Casimir inequalities for a spin-(½, ½, 3/2) Heisenberg strip with three sites, two squares and four pentagons per cell

Each cell n ∈ ℤ has spins aₙ, bₙ and cₙ of lengths ½, ½ and 3/2 (ħ = 1), and

H = Σₙ [aₙ·cₙ + aₙ·aₙ₊₁ + aₙ·bₙ₊₁ + bₙ·bₙ₊₁ + bₙ·cₙ₊₁ + cₙ·aₙ₊₂].

Bound the ground-state energy per cell, e, in exact rationals by adding angular momenta.

Bounds and percentage ranges are rounded outwards (lower ends down, upper ends up), but a fraction's decimal after ≈ is rounded to the nearest. The gap and percentages come from the printed bounds.

Averaged over n, let x = ⟨aₙ·cₙ⟩, y = ⟨aₙ·aₙ₊₁⟩, z = ⟨aₙ·bₙ₊₁⟩, u = ⟨bₙ·bₙ₊₁⟩, v = ⟨bₙ·cₙ₊₁⟩ and w = ⟨cₙ·aₙ₊₂⟩, so that e = x + y + z + u + v + w. A block here is two groups of spins, with one coupling inside each and one between them. The pairs in a group of total length A add up to [A(A + 1) − Σs(s + 1)]/2, and groups of lengths A ≥ B have a scalar product in [−B(A + 1), AB]. A block's lowest level is a linear inequality on the means, and a linear program combines these.

Single bonds give x ≥ −5/4, y ≥ −3/4, z ≥ −3/4, u ≥ −3/4, v ≥ −5/4 and w ≥ −5/4, so e ≥ −5/4 − 3/4 − 3/4 − 3/4 − 5/4 − 5/4 = −6.

Blocks of three spins:
- a₁·(c₁ + b₂) ≥ −½×(2 + 1), so x + z ≥ −3/2 (the last optimum had −2).
- a₃·(c₁ + a₂) ≥ −½×(2 + 1), so y + w ≥ −3/2 (was −2).
- b₁·(b₂ + c₂) ≥ −½×(2 + 1), so u + v ≥ −3/2 (was −2).
Then e = (x + z) + (y + w) + (u + v) ≥ −3/2 − 3/2 − 3/2 = −9/2 = −4.5. An optimal point is x = −1, y = −1/2, z = −1/2, u = −1/2, v = −1, w = −1.

Blocks of four spins:
- a₃·(c₁ + a₂ + c₃) ≥ −½×(7/2 + 1), so x + y + w ≥ −9/4 (was −5/2).
- b₂·(a₁ + b₁ + c₃) ≥ −½×(5/2 + 1), so z + u + v ≥ −7/4 (was −2).
Then e = (x + y + w) + (z + u + v) ≥ −9/4 − 7/4 = −4. An optimal point is x = −11/12, y = −5/12, z = −5/12, u = −5/12, v = −11/12, w = −11/12. Such blocks of five or six gain nothing in x, y, z, u, v and w alone.

Bring in the uncoupled p = ⟨bₙ·cₙ⟩, q = ⟨cₙ·aₙ₊₁⟩, r = ⟨aₙ·cₙ₊₁⟩ and t = ⟨cₙ·cₙ₊₂⟩, which must cancel in the end:
- a₃·(c₁ + a₂ + c₃ + b₄) ≥ −½×(4 + 1), so x + y + z + w ≥ −5/2 (was −8/3).
- With c₁ + a₂ + c₃ of length ½, 3/2, 5/2 or 7/2, 7 a₃·(c₁ + a₂ + c₃) + c₁·a₂ + c₁·c₃ + a₂·c₃ is at least −21/4 − 15/4 = −9, −35/4 − 9/4 = −11, −49/4 + 1/4 = −12 or −63/4 + 15/4 = −12, so 7x + 7y + 7w + q + r + t ≥ −12.
- With a₁ + b₂ of length 0 or 1, −2 c₂·(a₁ + b₂) + 3 a₁·b₂ is at least 0 − 9/4 = −9/4 or −3 + 3/4 = −9/4, so 3z − 2p − 2r ≥ −9/4.
- With b₂ + c₂ of length 1 or 2, 4 b₁·(b₂ + c₂) + b₂·c₂ is at least −4 − 5/4 = −21/4 or −6 + 3/4 = −21/4, so 4u + 4v + p ≥ −21/4.
- With a₂ + c₃ of length 1 or 2, −4 c₁·(a₂ + c₃) + 3 a₂·c₃ is at least −6 − 15/4 = −39/4 or −12 + 9/4 = −39/4, so −4q + 3r − 4t ≥ −39/4.
Then e = (5/13)(x + y + z + w) + (8/91)(7x + 7y + 7w + q + r + t) + (5/13)(z + u + v) + (1/13)(3z − 2p − 2r) + (2/13)(4u + 4v + p) + (2/91)(−4q + 3r − 4t) ≥ −25/26 − 96/91 − 35/52 − 9/52 − 21/26 − 3/14 = −101/26 ≈ −3.8846. An optimal point is x = −3/4, y = −1/4, z = −19/52, u = −1/4, v = −59/52, w = −59/52, p = 15/52, q = 21/52, r = 15/52, t = 9/4.

All two-group blocks of up to six among nine consecutive spins (ordered a₁, b₁, c₁, a₂, …), with 24 unknowns, give e ≥ −3.6431 from 22 inequalities, a separate certificate that is not printed. The uncoupled p, q, r and t were picked with hindsight, by trying subsets of the means in this program's certificate.

From above, take products of blocks in which two groups at full length are coupled to their least total spin. The projection theorem gives the moments, and a bond between blocks has their product. Periods of 1, 2 and 3 cells were searched.
- Single spins, repeated every two cells: point a₁, b₂, c₂ up and b₁, c₁, a₂ down. Then x = −3/4, y = −1/4, z = 1/4, u = −1/4, v = −3/4 and w = −3/4, so e ≤ −5/2 = −2.5.
- Pairs, repeated every two cells: couple c₂ with b₁ to total spin 1, pointing up, so that ⟨b₁·c₂⟩ = −5/4, ⟨cᶻ₂⟩ = 5/4 and ⟨bᶻ₁⟩ = −1/4; likewise c₃ with b₂, pointing down; point a₁ up and a₂ down. Then x = −5/8, y = −1/4, z = 1/8, u = −1/16, v = −5/4 and w = −5/8, so e ≤ −43/16 = −2.6875.
- Up to four spins: nothing lower was found.

Numerically, locally translation-invariant density matrices on 9 spins certify e ≥ −3.513 (2 s for the best cluster tried), and a matrix-product state of bond dimension 32 certifies e ≤ −3.348 (2 s). The gap between the rational bounds −3.6431 (from all two-group blocks) and −43/16 is 0.956, about 29% of |e| ≈ 3.348. By the numerical bounds, the rational lower bound's own error is 13 to 31% of that gap.

The matrix-product state has x = −0.89375, y = −0.23321, z = 0.07650, u = −0.23906, v = −1.13275, w = −0.92669, p = 0.53840, q = 0.62719, r = 0.49517 and t = 1.63121 (uncertified). Its excess over −101/26, which includes its own error, is the sum of each inequality's slack times its multiplier:

inequality | slack | multiplier | product
x + y + z + w ≥ −5/2 | 0.52285 | 5/13 | 0.2011
7x + 7y + 7w + q + r + t ≥ −12 | 0.37802 | 8/91 | 0.0332
z + u + v ≥ −7/4 | 0.45469 | 5/13 | 0.1749
3z − 2p − 2r ≥ −9/4 | 0.41236 | 1/13 | 0.0317
4u + 4v + p ≥ −21/4 | 0.30116 | 2/13 | 0.0463
−4q + 3r − 4t ≥ −39/4 | 2.20191 | 2/91 | 0.0484

These products, from the rounded means, add up to 0.5356.

With coupling J on the w bonds, e = x + y + z + u + v + Jw. Keep to coupled pairs. Other blocks then matter too:
- a₁·(c₁ + a₂) ≥ −½×(2 + 1), so x + y ≥ −3/2.

J | optimal x, y, z, u, v, w | e ≥
0 to 1 | −5/4, −1/4, −1/4, −1/4, −5/4, −3/4 | −13/4 − (3/4)J
1 to 4 | −3/4, −1/4, −1/4, −1/4, −5/4, −5/4 | −11/4 − (5/4)J